A donor and its image at an impenetrable interface

Let r₁ and r₂ be the distances from z = −2 and z = 2 on the axis. An electron is kept to z > 0, with ψ = 0 on the boundary and H = −½∇² − 0.5/r₁ − 1/r₂ (its own image is neglected), in effective atomic units. Enclose E, the lowest level with L_z = 2, in the 3D continuum.

Bounds are rounded outwards (lower ones down, upper ones up), as are the least and greatest ratios before they are added. Gaps come from the printed numbers.

Removing the wall and merging the charges gives E ≥ −1/8. Dropping the image and moving the wall up to the nucleus instead gives E ≤ −1/32.

With ξ, η = (r₁ ± r₂)/4 and ψ = (x + iy)² f(ξ)g(η), 2r₁r₂(H − ε)ψ/ψ = α(ξ) + β(η), where
  αf = (1 − ξ²)f″ − 6ξf′ − (8εξ² + 6ξ)f,
  βg = (η² − 1)g″ + 6ηg′ + (8εη² − 2η)g.
For positive f and g that vanish at the wall, min α + min β ≥ 0 proves E ≥ ε, and max α + max β ≤ 0 proves E ≤ ε, since (H − ε)ψ/ψ then has one sign (Barta). Write ε = −p²/8. Put t = (ξ − 1)/(ξ + 1) in f and η = 1 − t in g, with derivatives in t from now on. The form f = e^(−pξ)(ξ + 1)^σ u(t), with σ = 3/p − 3, keeps α bounded. When a quotient's numerator and denominator are expanded in t^j(1 − t)^(n − j), it is a weighted mean of the ratios of their coefficients.

At p = 0.784:
  2401αu = −(2401t − 4802t² + 2401t³)u″ − (7203 − 8362.536t − 6370t²)u′ − (7589.406944 + 5609.25t)u,
  u = 5 + 2t,
  α = (−52353.03472 − 26499.991888t + 1521.5t²)/[2401(5 + 2t)],
  with ratios −52353.03472/12005 ≈ −4.361, −131206.061328/28812 ≈ −4.554, −77331.526608/16807 ≈ −4.601.
  βg = −(2t − t²)g″ − (6 − 6t)g′ − (2.614656 − 3.229312t + 0.614656t²)g, and a finite β needs g″(1) = 0,
  g = (1 − t)(33 − 7t + 3t² − t³ + t⁴) = 33 − 40t + 10t² − 4t³ + 2t⁴ − t⁵,
  β = (153.716352 − 35.130112t + 49.2672t² − 75.394816t³ + 42.312064t⁴ + 3.843968t⁵ − 0.614656t⁶)/(33 − 7t + 3t² − t³ + t⁴),
  with ratios 153.716352/33 ≈ 4.658, 887.168/191 ≈ 4.645, 2179.36192/463 ≈ 4.707, 2844.699904/601 ≈ 4.733, 2066.174976/441 ≈ 4.685, 806/174 ≈ 4.632, 138/29 ≈ 4.759.
Since −4.61 + 4.63 > 0, E ≥ −0.07684.

At p = 0.775:
  1922αu = −(1922t − 3844t² + 1922t³)u″ − (5766 − 6454.2t − 5270t²)u′ − (6462.29875 + 4806t)u,
  u = 2 + t,
  α = (−18690.5975 − 9620.09875t + 464t²)/[1922(2 + t)],
  with ratios −18690.5975/3844 ≈ −4.862, −47001.29375/9610 ≈ −4.891, −27846.69625/5766 ≈ −4.829.
  βg = −(2t − t²)g″ − (6 − 6t)g′ − (2.600625 − 3.20125t + 0.600625t²)g,
  g = (1 − t)(17 − 3t + t³) = 17 − 20t + 3t² + t³ − t⁴,
  β = (75.789375 + 14.223125t − 55.814375t² + 35.20125t³ + 3.20125t⁴ − 0.600625t⁵)/(17 − 3t + t³),
  with ratios 75.789375/17 ≈ 4.458, 393.17/82 ≈ 4.795, 758.971875/158 ≈ 4.804, 710.990625/153 ≈ 4.647, 342/75 ≈ 4.560, 72/15 ≈ 4.800.
Since −4.82 + 4.81 < 0, E ≤ −0.07507.

Polynomials fitted to flatten α and β do better, and are checked exactly. Numerical solutions guide the fits and each ε. The ranges are taken at ε ≈ E, and gaps are relative to the free level's binding 1/18 for charge 1.
degree | range of α | range of β | lower | upper | relative gap | seconds
2 | 6.7e-4 | 2.6 | −0.086 | −0.068 | 0.32 | 0.1
3 | 2.2e-6 | 0.46 | −0.0764 | −0.0736 | 0.050 | 0.1
4 | 6.6e-8 | 0.16 | −0.07644 | −0.07553 | 0.016 | 0.1
6 | 2.7e-10 | 0.0085 | −0.076040 | −0.075990 | 9.0e-4 | 0.1
8 | 3.1e-12 | 4.2e-4 | −0.0760173 | −0.0760148 | 4.5e-5 | 0.2
11 | 2.3e-14 | 4.0e-6 | −0.076016054 | −0.076016029 | 4.5e-7 | 0.2
α and β approach the separation constants −4.690 and 4.690 (uncertified).

Varying the nucleus's z:
nucleus's z | lower | upper
1.4 | −0.074323 | −0.074322
1.8 | −0.075464 | −0.075463
2 | −0.076017 | −0.076016
2.8 | −0.078007 | −0.078006